Two-sided bounds on the ionization energies of cyanogen bromide

Cyanogen bromide, BrCN, is linear, in the order Br–C–N along z. It has Br–C = 1.79 Å and C–N = 1.16 Å. Ĥ is the Coulomb Hamiltonian of 10 electrons (38 more are frozen) in 9 orbitals: 12σ² 4π⁴ 5π⁴ of Hartree–Fock (RHF) in cc-pVDZ, and the 4 virtual combinations closest to the STO-3G space. Its rounded integrals define a finite-basis problem, not the continuum one. Energies are in eV, with totals counted from E(RHF) = −2664.673 Eh. The Fock levels are 12σ −15.72 (83% on N), 4π −15.09 (41% on Br), 5π −12.13 (56% on Br), 13σ 5.90 (51% on Br), 6π 7.86 (51% on C) and 14σ 30.90 (53% on C). Percentages are uncertified weights of orbitals on atoms and, below, of vectors in excitations i → a of the RHF determinant (only the largest are listed).

ψ is the lowest of 1386 ¹A₁ states (in C₂v). Bound the vertical ionization energies I₁ ≤ I₂ ≤ …, counted within each symmetry, to ²B₂ and ²A₁ states of BrCN⁺ in the same orbitals, with trial spaces of up to n + 1 holes and n particles (1h, 2h1p, …) and sharp floors under higher levels. Bounds are rounded outwards. Widths are taken from the printed bounds; other table entries, intermediate steps and diagnostics use unrounded values.

As exceptions, the intervals for I + ε and comparisons between bounds come from the printed numbers. In the tables, the Ritz value θ₁ is an upper bound, and so is rounded up.

A converged Temple bound fixes ψ's energy at −2.6780. Counted from there, Ritz values θ_j are upper bounds on I_j. Let W be the Gram matrix of their residuals, with W₁₁ = σ₁². Let β_m be level m + 1, rounded down after an untimed diagonalization and proved by a Cholesky factorization, so that I_(m+1) ≥ β_m. If θ_m < β_m, the eigenvalues of the m×m matrix θ_j δ_jk − W_jk/√((β_m − θ_j)(β_m − θ_k)) are lower bounds on I₁ to I_m (Lehmann; Temple for m = 1).

²B₂ has 2212 states, beginning with 90% 5π hole, 86% 4π hole, 60% 5π² → 6π and 72% 5π² → 6π, and β₁ = 14.79, β₂ = 19.87 and β₃ = 20.80. The bare 5π hole has θ = 12.129 + 2.678, and 11% of its variance is from 2h1p terms; its largest part is 23% 4π² 5π → 6π². At 3h2p, θ₁ = 12.193, θ₂ = 15.006, W₁₁ = 10.85, W₂₂ = 10.76 and |W₁₂| = 2.946. Temple gives I₁ ≥ 12.193 − 10.85/(14.79 − 12.193) ≈ 8.01. For m = 2 the diagonal is 12.193 − 10.85/7.677 = 10.78 and 15.006 − 10.76/4.864 = 12.79, and the coupling 2.946/√(7.677×4.864) = 0.482, so I₁ ≥ 10.67 and I₂ ≥ 12.90.
space | size | ms | θ₁ | σ₁ | I₁ ≥ (m = 1) | I₁ ≥ (m = 2) | I₁ ≥ (m = 3) | I₂ without β₁
1h | 2 | 15 | 14.81 | 10.3 | – | −33.46 | – | [−4.30, 17.77]
2h1p | 27 | 22 | 14.21 | 9.39 | −138 | −16.12 | – | [0.92, 16.94]
3h2p | 203 | 28 | 12.20 | 3.29 | 8.01 | 10.67 | – | [12.90, 15.01]
4h3p | 728 | 75 | 12.11 | 2.63 | 9.53 | 11.08 | 11.21 | [14.03, 14.88]
5h4p | 1484 | 610 | 12.011 | 0.456 | 11.935 | 11.983 | 11.986 | [14.758, 14.796]
6h5p | 2009 | 2300 | 12.0085 | 0.272 | 11.9818 | 11.9989 | 12.0000 | [14.7840, 14.7939]
At 6h5p, m = 3 is 3.1 times as tight as Temple.

²A₁ has 2212 states, beginning with 86% 12σ hole, 76% 5π² → 13σ, 72% 5π² → 13σ and 92% 4π 5π → 13σ, and β₁ = 19.33, β₂ = 19.63 and β₃ = 21.08. The bare 12σ hole has θ = 15.716 + 2.678, and 31% of its variance is from 2h1p terms; its largest part is 22% 12σ 4π 5π → 6π². At 3h2p, Temple gives I₁ ≥ 14.920 − 4.615²/(19.33 − 14.920) ≈ 10.09.
space | size | ms | θ₁ | σ₁ | I₁ ≥ (m = 1) | I₁ ≥ (m = 2) | I₁ ≥ (m = 3)
1h | 1 | 6 | 18.40 | 11.8 | −131 | – | –
2h1p | 27 | 19 | 16.35 | 8.11 | −5.72 | – | –
3h2p | 201 | 21 | 14.92 | 4.61 | 10.09 | – | −1673
4h3p | 731 | 79 | 14.57 | 1.59 | 14.03 | −32.68 | 13.67
5h4p | 1481 | 790 | 14.525 | 0.715 | 14.418 | 12.422 | 14.446
6h5p | 2011 | 1900 | 14.5183 | 0.0586 | 14.5174 | 14.5175 | 14.5176
At 5h4p, m = 3 is 1.4 times as tight as Temple. At 3h2p, m = 3 is 350 times looser than Temple.

The best bounds, including those from β, compare with Koopmans' theorem (ε is the Fock level, as rounded) as follows, for the distinct tabulated levels enclosed to within 2 eV:
state | largest part | I | width/I | Koopmans' −ε | I + ε
1 ²B₂ | 90% 5π hole | [12.0000, 12.0085] | 0.071% | 12.13 | [−0.1300, −0.1215]
1 ²A₁ | 86% 12σ hole | [14.5176, 14.5183] | 0.0048% | 15.72 | [−1.2024, −1.2017]
2 ²B₂ | 86% 4π hole | [14.79, 14.7939] | 0.026% | 15.09 | [−0.3000, −0.2961]

So 1 ²A₁ lies at least 0.2717 eV below 2 ²B₂, against Koopmans' order.